Borromean windows of ABCD and its parts, in soft-core wells

Particles move in the three-dimensional continuum at zero total momentum, with H = Σkᵢpᵢ² + gΣxᵢⱼ v(rᵢⱼ), p = −i∇ and v(r) = exp(−(r/0.5)²) − exp(−r²). Here k = ħ²/2m is 1 for A, 1/3 for B, 1/5 for C and 1/2 for D, and x is 1 for AB, 0.9 for AC, 1.1 for AD, 0.32 for BC, 0 for BD and 0 for CD. For ABC, ABD, ACD and ABCD, numbered as written, bound the critical g above which H has negative spectrum. Which can be bound while none of their parts is?

Bounds are rounded outwards (lower ones down, upper ones up), which can only narrow a proved window. The table's ratios come from the printed bounds, and are also rounded outwards.

Counting nodes at zero energy shows that p² + gv first binds at g₀ ∈ [3.3324, 3.3325]. So a pair binds at g₀(kᵢ + kⱼ)/x, which is in [4.443, 4.444] for AB, [4.443, 4.444] for AC, [4.544, 4.545] for AD and [5.554, 5.555] for BC.
If the kinetic energy T is at least Σaᵢⱼpᵢⱼ², with each pᵢⱼ conjugate to rᵢⱼ, then H ≥ 0 for g ≤ g₀ min(a/x). The naive shares (kᵢ + kⱼ)/(number of bodies − 1) drop each pair's overall motion, and Hall and Post's (kᵢ + kⱼ)(mᵢ + mⱼ)/Σm do not. Better still, take a simplex with squared edges Dᵢⱼ, put (Dⱼₗ − Dᵢₗ)/2Dᵢⱼ of each spectator's pₗ into pᵢⱼ, match T whenever pᵢ = −pⱼ and the rest vanish, and tune D until a is nearly proportional to x. Shares and their equations are exact rationals, used unrounded, and decimals of a/x are rounded down. In the other direction, a trial state has negative energy above g = ⟨T⟩/⟨−Σxv⟩.

ABC. For AB, AC and BC, the naive a/x = (2/3, 2/3, 5/6) gives 2.221, and Hall and Post's (16/27, 8/9, 40/27) gives only 1.974. Edges D₁₂ = 54, D₁₃ = 50 and D₂₃ = 39 give p₁₂ = (p₁ − p₂)/2 − (11/108)p₃, p₁₃ = (p₁ − p₃)/2 − (3/20)p₂ and p₂₃ = (p₂ − p₃)/2 − (2/39)p₁. Matching needs
a₁₂ + 0.4225 a₁₃ + 0.3039 a₂₃ ≈ 1.333
0.3622 a₁₂ + a₁₃ + 0.2013 a₂₃ ≈ 1.2
0.1585 a₁₂ + 0.1225 a₁₃ + a₂₃ ≈ 0.5333
so T ≈ 0.9005 p₁₂² + 0.8153 p₁₃² + 0.2907 p₂₃². Now a/x ≥ (0.9005, 0.9058, 0.9084), and nothing binds up to 3.000. A Gaussian with ⟨r²⟩ ≈ (3.97, 3.72, 3.00) has ⟨T⟩ ≤ 1.221 and ⟨Σxv⟩ ≤ −0.2814, so its energy is negative from g = 4.340.

ABD. For AB and AD, the naive a/x = (2/3, 15/22) gives 2.221, and Hall and Post's (8/9, 15/22) gives 2.272. Edges D₁₂ = 21, D₁₃ = 25 and D₂₃ = 27 give p₁₂ = (p₁ − p₂)/2 + (1/21)p₃, p₁₃ = (p₁ − p₃)/2 + (3/25)p₂ and p₂₃ = (p₂ − p₃)/2 + (2/27)p₁. Matching needs
a₁₂ + 0.1444 a₁₃ + 0.1814 a₂₃ ≈ 1.333
0.2046 a₁₂ + a₁₃ + 0.3296 a₂₃ ≈ 1.5
0.2999 a₁₂ + 0.3844 a₁₃ + a₂₃ ≈ 0.8333
so T ≈ 1.150 p₁₂² + 1.264 p₁₃² + 0.002571 p₂₃². Now a/x ≥ (1.150, 1.148), and nothing binds up to 3.825. A Gaussian with ⟨r²⟩ ≈ (3.51, 3.85, 4.32) has ⟨T⟩ ≤ 1.478 and ⟨Σxv⟩ ≤ −0.2680, so its energy is negative from g = 5.515.

ACD. For AC and AD, the naive a/x = (2/3, 15/22) gives 2.221, and Hall and Post's (1, 0.5113) gives only 1.703. Edges D₁₂ = 38, D₁₃ = 50 and D₂₃ = 49 give p₁₂ = (p₁ − p₂)/2 − (1/76)p₃, p₁₃ = (p₁ − p₃)/2 + (11/100)p₂ and p₂₃ = (p₂ − p₃)/2 + (6/49)p₁. Matching needs
a₁₂ + 0.1521 a₁₃ + 0.1425 a₂₃ ≈ 1.2
0.2633 a₁₂ + a₁₃ + 0.3874 a₂₃ ≈ 1.5
0.2370 a₁₂ + 0.3721 a₁₃ + a₂₃ ≈ 0.7
so T ≈ 1.012 p₁₂² + 1.233 p₁₃² + 0.001299 p₂₃². Now a/x ≥ (1.124, 1.120), and nothing binds up to 3.732. A Gaussian with ⟨r²⟩ ≈ (3.40, 3.97, 4.09) has ⟨T⟩ ≤ 1.371 and ⟨Σxv⟩ ≤ −0.2543, so its energy is negative from g = 5.392.

ABCD. For AB, AC, AD and BC, the naive a/x = (4/9, 4/9, 5/11, 5/9) gives 1.481, and Hall and Post's (16/33, 8/11, 0.3719, 40/33) gives only 1.239. Edges D₁₂ = 99, D₁₃ = 91, D₁₄ = 216, D₂₃ = 74, D₂₄ = 209 and D₃₄ = 196 give p₁₂ = (p₁ − p₂)/2 − (17/198)p₃ − (7/198)p₄, p₁₃ = (p₁ − p₃)/2 − (25/182)p₂ − (10/91)p₄, p₁₄ = (p₁ − p₄)/2 + (55/216)p₂ + (35/144)p₃, p₂₃ = (p₂ − p₃)/2 − (2/37)p₁ − (13/148)p₄, p₂₄ = (p₂ − p₄)/2 + (117/418)p₁ + (61/209)p₃ and p₃₄ = (p₃ − p₄)/2 + (125/392)p₁ + (135/392)p₂. Matching needs
a₁₂ + 0.4062 a₁₃ + 0.0602 a₁₄ + 0.3070 a₂₃ + 0.0484 a₂₄ + 0.00065 a₃₄ ≈ 1.333
0.3432 a₁₂ + a₁₃ + 0.0660 a₁₄ + 0.1989 a₂₃ + 0.00014 a₂₄ + 0.0328 a₃₄ ≈ 1.2
0.2866 a₁₂ + 0.3720 a₁₃ + a₁₄ + 0.0011 a₂₃ + 0.6083 a₂₄ + 0.6706 a₃₄ ≈ 1.5
0.1715 a₁₂ + 0.1315 a₁₃ + 0.00013 a₁₄ + a₂₃ + 0.0433 a₂₄ + 0.0242 a₃₄ ≈ 0.5333
0.2159 a₁₂ + 0.00075 a₁₃ + 0.5695 a₁₄ + 0.3456 a₂₃ + a₂₄ + 0.7130 a₃₄ ≈ 0.8333
0.0026 a₁₂ + 0.1522 a₁₃ + 0.5521 a₁₄ + 0.1699 a₂₃ + 0.6271 a₂₄ + a₃₄ ≈ 0.7
so T ≈ 0.8720 p₁₂² + 0.7816 p₁₃² + 0.9570 p₁₄² + 0.2808 p₂₃² + 0.0009684 p₂₄² + 0.002113 p₃₄². Now a/x ≥ (0.8719, 0.8684, 0.8700, 0.8774), and nothing binds up to 2.893. A Gaussian with ⟨r²⟩ ≈ (3.56, 3.29, 5.53, 2.84, 5.67, 5.24) has ⟨T⟩ ≤ 1.707 and ⟨Σxv⟩ ≤ −0.4034, so its energy is negative from g = 4.232.

Sums of correlated Gaussians (their number and time in brackets) give upper bounds. The last column is the critical g relative to the g at which one of the cluster's pairs first binds, so it is at most 1.
cluster | critical g ≥ | ≤, small basis | ≤, large basis | ratio
ABC | 3.000 | 3.621 (8, 0.08 s) | 3.587 (32, 0.5 s) | [0.675, 0.808]
ABD | 3.825 | 4.365 (8, 0.08 s) | 4.298 (32, 0.5 s) | [0.860, 0.968]
ACD | 3.732 | 4.298 (8, 0.1 s) | 4.240 (32, 0.5 s) | [0.839, 0.955]
ABCD | 2.893 | 3.592 (10, 0.2 s) | 3.539 (48, 2.1 s) | [0.650, 0.797]
ABC is bound with no bound part for 3.587 < g ≤ 4.443. ABD is bound with no bound part for 4.298 < g ≤ 4.443. ACD is bound with no bound part for 4.240 < g ≤ 4.443. ABCD has negative spectrum before any pair does, but ABC is only excluded up to 3.000, so which of them binds first is undecided.